Density-matrix conditions for the anion of maleimide in the Hubbard model

The neutral parent is C₄H₃NO₂, with the SMILES O=C1C=CC(=O)N1. Its seven heavy atoms, numbered in that order, have one π orbital each, and the seven bonds are 1–2–3–4–5–6, 2–7 and 5–7. The Hamiltonian is H = −t Σ hᵢⱼ + Σ εᵢnᵢ + U Σ nᵢ↑nᵢ↓, where hᵢⱼ = Σσ (c†ᵢσ cⱼσ + h.c.) hops along a bond. Here t = 1 and U = 1, so energies are in units of t. The site energy εᵢ is −1 on oxygens 1 and 6, −2 on nitrogen 7, and 0 elsewhere.

We bound E₀, the lowest energy of this finite lattice model with nine π electrons and any spin, by minimizing ⟨H⟩ under conditions that every two-electron density matrix obeys. The dual solutions are verified in interval arithmetic.

Bounds are rounded outwards (lower ones down, upper ones up). Gaps, gains and their percentages come from the printed numbers.

The Hückel levels are −3, −1.732, −1.414, −1, 0, 1.414 and 1.732, so nine free electrons leave an open shell, with one in the orbital at 0. The best determinant found gives E₀ ≤ −11.2255 and a Lanczos vector of spin 1/2 over 735 determinants gives E₀ ≤ −11.2886, a correlation energy of 0.0631.

Averaged over spin rotations and the symmetry (1↔6, 2↔5, 3↔4), the one- and two-electron density matrices have 353 distinct entries, which fix ⟨H⟩ and are tied by ⟨Σnᵢ⟩ = 9 and ⟨c†c(Σnᵢ − 9)⟩ = 0. Condition D asks for ⟨A†A⟩ ≥ 0 for every combination A of products cc, which gives blocks of 28 singlet and 21 triplet pairs. Alone, it lets all 36 electron pairs take the ground state of two electrons with the one-body terms divided by 8. That energy is at least −0.6488 for a singlet and −0.5916 for a triplet, so E₀ ≥ 36×(−0.6488) = −23.3568. This puts 7.95 electrons in one orbital.

Q does the same for c†c†, and G for c†c less a constant, with 49 charge and 49 spin operators. T1 and T2 ask for ⟨A†A + AA†⟩ ≥ 0 with A made of ccc or of c†cc, in which three-electron terms cancel; T2 has 343 spin-½ and 147 spin-3/2 operators. Symmetry splits the blocks further.

conditions | largest block | seconds | E₀ ≥ | gap/correlation energy
DQ | 16 | 0.1 | −11.433 | 229%
DG | 25 | 0.5 | −11.3576 | 109%
DQG | 25 | 0.6 | −11.3070 | 29%
DQG + T1 | 56 | 1.4 | −11.2986 | 16%
DQG + T2 terms within a bond | 25 | 0.6 | −11.3070 | 29%
DQG + T2 terms on any two atoms | 67 | 1.0 | −11.3026 | 22%
DQG + T1 + T2 | 172 | 10 | −11.2914 | 4.4%
DQG at Sᶻ = ½, without the spin average | 49 | 5.4 | −11.2929 | 6.8%

The optima found violate the missing conditions by these lowest eigenvalues, for A with a unit vector of coefficients over distinct products of spin orbitals.

optimum | Q (singlet, triplet) | G (charge, spin) | T1 (spin ½, 3/2) | T2 (spin ½, 3/2)
D | −3.3, −3.3 | −7.5, −28 | −3.5, −3.5 | −28, −28
DQ | imposed | −0.033, −0.036 | −0.019, −0.0094 | −0.057, −0.043
DG | −0.097, −0.0093 | imposed | −0.096, −0.011 | −0.13, −0.022
DQG | imposed | imposed | −0.0024, −0.0012 | −0.0045, −0.0024
DQG + T1 | imposed | imposed | imposed | −0.0018, −0.0011

A most violated T2 operator at the DQG optimum has 2%, 55% and 43% of its weight on one, two and three atoms. Of the 0.0156 that T1 and T2 gain together, T1 alone brings 54% and T2 within bonds 0%. Taking one block out of DQG lowers its unrounded bound by 0.053 for G's spin block, 0.028 for Q's singlets, 0.010 for D's singlets, 0.006 for G's charge block and 0.002 for Q's triplets, and by under 0.001 for D's triplets. Some of the uncertified optimal moments compare with the symmetry-averaged trial state's as follows.

moment | DQ | DQG | all five | trial state
⟨n₁⟩ | 1.580 | 1.593 | 1.597 | 1.597
⟨n₂⟩ | 0.940 | 0.927 | 0.925 | 0.925
⟨n₃⟩ | 1.111 | 1.110 | 1.109 | 1.109
⟨n₇⟩ | 1.737 | 1.738 | 1.739 | 1.739
⟨n₁↑n₁↓⟩ | 0.586 | 0.610 | 0.616 | 0.617
⟨n₂↑n₂↓⟩ | 0.145 | 0.183 | 0.186 | 0.187
⟨n₃↑n₃↓⟩ | 0.230 | 0.267 | 0.272 | 0.272
⟨n₇↑n₇↓⟩ | 0.742 | 0.750 | 0.751 | 0.752
⟨h₁₂⟩ | 1.168 | 1.169 | 1.170 | 1.171
⟨h₂₃⟩ | 1.107 | 1.117 | 1.115 | 1.115
⟨h₂₇⟩ | 0.795 | 0.804 | 0.806 | 0.805
⟨h₃₄⟩ | 1.323 | 1.330 | 1.337 | 1.339
⟨S₁·S₂⟩ | −0.190 | −0.141 | −0.136 | −0.136
⟨S₂·S₃⟩ | −0.187 | −0.138 | −0.131 | −0.131
⟨S₂·S₇⟩ | −0.083 | −0.067 | −0.066 | −0.066
⟨S₃·S₄⟩ | −0.255 | −0.199 | −0.197 | −0.196
natural occupation 4 | 1.981 | 1.987 | 1.989 | 1.989
natural occupation 5 | 1.017 | 1.009 | 1.004 | 1.002
natural occupation 6 | 0.019 | 0.011 | 0.011 | 0.011

As the electron number N varies, the first three rungs give these lower bounds.

N | best determinant | trial spin | E₀ ≤ | DQ | DG | DQG | last gap/correlation energy
6 | −10.744 | 0 | −10.873 | −11.039 | −10.909 | −10.893 | 16%
7 | −11.389 | 1/2 | −11.482 | −11.693 | −11.539 | −11.517 | 38%
8 | −11.757 | 0 | −11.862 | −12.049 | −11.885 | −11.874 | 11%
9 | −11.2255 | 1/2 | −11.2886 | −11.433 | −11.3576 | −11.3070 | 29%
10 | −10.5216 | 0 | −10.5843 | −10.669 | −10.610 | −10.5865 | 3.5%